Blume–Emery–Griffiths model on the ABC-stacked kagome lattice, with J₁, J₂, K₁ and D

The infinite ABC-stacked kagome lattice has sites (3,0,0), (1,1,0), (0,1,1), repeated with periods (2,0,1), (0,2,−1) and (−2,2,1), with metric R² = x² + xy + y² + 4z². Each site has a spin S = 0 or ±1, and H = Σ J SᵢSⱼ + Σ K Sᵢ²Sⱼ² + Σ D Sᵢ², counting each pair once, with couplings labelled by symmetry class.

class | R² | example | pairs per site
1 | 3 | (3,0,0) to (1,1,0) | 2
2 | 5 | (1,1,0) to (0,1,1) | 2

Bound the ground-state energy per site, E₀, for (J₁, J₂, K₁, D) = (3, −1, 2, 1), (4, −1, 1, 5) and (6, −1, −2, −2).

With spatial averages Q = ⟨S²⟩, C = ⟨SᵢSⱼ⟩ and X = ⟨Sᵢ²Sⱼ²⟩, the energy per site is E = 2J₁C₁ + 2J₂C₂ + 2K₁X₁ + DQ. An inequality that holds in every state of a small cluster can be averaged over all the cluster's symmetry images. That makes it a linear constraint on these moments in any configuration, periodic or not. Below, a, b, c, … are the values on a cluster's sites, in order, and brackets give the classes of their pairs. Each step adds a constraint that the last optimum violates, and minimizes E again. The steps were picked from a wider search, with the final certificate known.

For (3, −1, 2, 1), E = Q + 6C₁ − 2C₂ + 4X₁. Term by term, E ≥ −8 at the moments (Q, C₁, C₂, X₁) = (0, −1, 1, 0).
On the pair a (1,1,0), b (0,1,1) [in class 2], the integer N = a−b has ⟨N⟩ = 0 and ⟨N²⟩ = 2Q − 2C₂, so N(N−1) ≥ 0 gives L₁ = Q − C₂ ≥ 0. It was −1 at the last optimum; now linear programming gives E ≥ −7 at (1, −1, 1, 0).
On (3,0,0), (1,1,0) [in class 1], ab + a²b² ≥ 0 in all 3² states, so L₂ = C₁ + X₁ ≥ 0. It was −1; now E ≥ −3 at (1, −1, 1, 1).
On the triangle a (1,1,0), b (0,1,1), c (1,2,1) [bc in class 1; ab, ac in 2], (b+c−2a)(b+c−2a−1) ≥ 0 gives L₃ = 3Q + C₁ − 4C₂ ≥ 0. It was −2; now E ≥ −2 at (1, −1, 1/2, 1).
On the sites of L₃, b² + c² − ab − ac + bc − b²c² ≥ 0 in all 3³ states, so L₄ = 2Q + C₁ − 2C₂ − X₁ ≥ 0. It was −1; now E ≥ −1 at (1, −1, 0, 1).
On (2,−1,0), (3,0,0), (1,1,0) [all pairs in class 1], 2a² + 2b² + 2c² + 3ab + 3ac + 3bc − a²b² − a²c² − b²c² ≥ 0 in all 3³ states, so L₅ = 2Q + 3C₁ − X₁ ≥ 0. It was −2, but (1, −1/2, 1/2, 1/2) still reaches −1.
On the sites of L₂, −a² − b² + a²b² ≥ −1 in all 3² states, so L₆ = 1 − 2Q + X₁ ≥ 0. It was −1/2; now E ≥ −2/3 at (2/3, −1/3, 1/3, 1/3).
The certificate is E + 2/3 = (9/2)L₂ + L₄ + (1/6)L₅ + (2/3)L₆, in which no term is negative. From above, a search of periodic cells suggests S = −1 at (0,1,1), (1,0,2); S = +1 at (0,3,0), (1,2,1); otherwise S = 0, with periods (2,2,0), (−2,4,0), (0,2,2) (6-site cell). Per cell SᵢSⱼ sums to −4 over 12 and 4 over 12 pairs, which matches the optimum, so E₀ = −2/3.
Relative to the ordering energy (a uniformly random configuration’s energy minus this one’s), 22/9 + 2/3 = 28/9, the gap went 236%, 204%, 75%, 43%, 11%, 11%, 0, and dropping one constraint reopens it to 46% (L₂), 5.4% (L₄), 11% (L₅) or 11% (L₆). For general couplings the multipliers are (4K₁ + D)/2 on L₂, −J₂ on L₄, (4J₁ + 2J₂ − 4K₁ − D)/6 on L₅ and (2J₁ − 2J₂ − 2K₁ − 2D)/3 on L₆. Varying K₁ alone, the proof holds for −1/4 ≤ K₁ ≤ 9/4. Below −1/4 the structure is beaten by S = +1 at (1,1,0), (0,1,1); otherwise S = −1, with periods (2,2,0), (−2,4,0), (0,2,2) (6-site cell), with moments (1, −1/3, 1/3, 1).

For (4, −1, 1, 5), E = 5Q + 8C₁ − 2C₂ + 2X₁. With L₁ to L₆, E ≥ 0 at (0, 0, 0, 0).
The certificate is E = (27/8)L₂ + (1/2)L₃ + (11/8)L₅ + (3/4)Q. Take S = 0 everywhere. Per cell SᵢSⱼ sums to 0 over 6 and 0 over 6 pairs, which matches the optimum, so E₀ = 0.
Relative to the ordering energy, 38/9, dropping one constraint reopens the gap to 18% (L₂) or 95% (L₅). Dropping just L₃ costs nothing. As X₁ = (3/4)L₂ − (1/4)L₅ + (1/2)Q, and X₁ ≥ 0 always, any configuration within ε of E₀ has 0 ≤ X₁ ≤ (2/3)ε.

For (6, −1, −2, −2), E = −2Q + 12C₁ − 2C₂ − 4X₁. With L₁ to L₆, E ≥ −32/3 at (1, −1/3, 1/3, 1).
The certificate is E + 32/3 = L₄ + (11/3)L₅ + (2/3)L₆ + 10(1 − Q). Take S = +1 at (1,1,0), (0,1,1); otherwise S = −1, with periods (2,2,0), (−2,4,0), (0,2,2) (6-site cell). Per cell SᵢSⱼ sums to −4 over 12 and 4 over 12 pairs, which matches the optimum, so E₀ = −32/3.
Relative to the ordering energy, −28/9 + 32/3 = 68/9, dropping one constraint reopens the gap to 8.8% (L₄), 97% (L₅) or 4.4% (L₆). In this structure (1,0,5) and (1,0,2) and their periodic copies can each change at no cost, and no two share a term, so the residual entropy is at least (1/3) ln 2 per site.

The searches whose results were kept took 0.3 s.